Barta's bound for the Heisenberg model on a 10-site fragment of the honeycomb lattice

For 10 spins 1/2, H = Σ Sᵢ·Sⱼ over 10 bonds: 1–2, 2–4, 3–4, 4–5, 5–6, 5–7, 6–8, 7–9, 8–10, 9–10. Bound the lowest energy E with total Sᶻ = 0, and the step from E to the lowest energy with Sᶻ = 1.

Bounds are rounded outwards (lower ones down, upper ones up) unless marked “about”. Errors and the step's range come from the printed bounds.

Rotating the sublattice {1,4,6,7,10} by π about z (Marshall) makes every exchange element −1/2, so E ≥ min Hψ/ψ for any ψ > 0 on the 252 configurations with 5 spins down. By Lieb–Mattis the ground state has spin (5 − 5)/2 = 0, so E is its energy. If a counts antiparallel bonds, ψ = 1 has Hψ/ψ = 2.5 − a. As a is at most 10 and averages 10×2×5×5/(10×9) = 50/9, −7.5 ≤ E ≤ −3.055.

Take ψ = tᵃ with t = 1.41. Exchanging an antiparallel bond's spins adds −½t^(the change in a) to the diagonal energy. The worst configuration at each a:
a | configurations | down spins of the worst | Hψ/ψ
10 | 2 | {2,3,5,8,9} | −2.5 − ½(t⁻¹ + 5t⁻² + 3t⁻³ + t⁻⁴) ≥ −4.774
9 | 4 | {1,4,5,8,9} | −2 − ½(1 + 4t⁻¹ + 4t⁻²) ≥ −4.925
8 | 16 | {2,4,5,8,9} | −1.5 − ½(t² + t + 2t⁻¹ + 4t⁻²) ≥ −4.915
7 | 44 | {2,3,6,8,9} | −1 − ½(t³ + 3 + 2t⁻¹ + t⁻²) ≥ −4.863
6 | 72 | {1,3,6,8,9} | −0.5 − ½(t³ + t² + t + 2 + t⁻²) ≥ −4.853
5 | 48 | {1,3,5,6,7} | −½(3t² + t + 1) ≥ −4.188
4 | 40 | {1,5,6,7,8} | 0.5 − ½(t⁴ + 2t² + t) ≥ −4.170
3 | 24 | {3,4,5,6,8} | 1 − ½(2t³ + t²) ≥ −2.798
2 | 2 | {1…5} | 1.5 − ½(2t) ≥ 0.090
So E ≥ −4.925. Raising t worsens the row a = 7, and lowering it a = 9. Numerically, those values of a hold 24% and 19% of the true state's weight.

For comparison, H is the sum of the stars of 1, 2 and 3 bonds around {1,4,6,7,10}, with the minima −(1 + 2)/4, −(2 + 2)/4 and −(3 + 2)/4, so E ≥ −0.75 − 3×1 − 1.25 = −5.

The eigenvector certifies −4.52147 ≤ E ≤ −4.52146. Barta's and Rayleigh's bounds, each optimized, with parameters counted after symmetry and errors relative to that upper end:
  tᵃ (1 parameter): −4.915 (8.7%) and −4.281 (5.3%)
  a factor per bond (7 parameters): −4.695 (3.8%) and −4.431 (2.0%)
  + pairs at distance 2 (16 parameters): −4.612 (2.0%) and −4.468 (1.2%)
  + all pairs (23 parameters): −4.570 (1.1%) and −4.5200 (0.032%)
Rayleigh's best t is about 1.660, and at its unrounded value Barta's bound is about −6.9.

With 4 spins down, such functions give [−4.107, −3.9904]. So by them alone the singlet–triplet gap lies between −4.107 + 4.52 = 0.413 and −3.9904 + 4.57 = 0.5796. That sector's eigenvector certifies [−3.99712, −3.99711], and the two eigenvectors narrow the difference to [0.52434, 0.52436].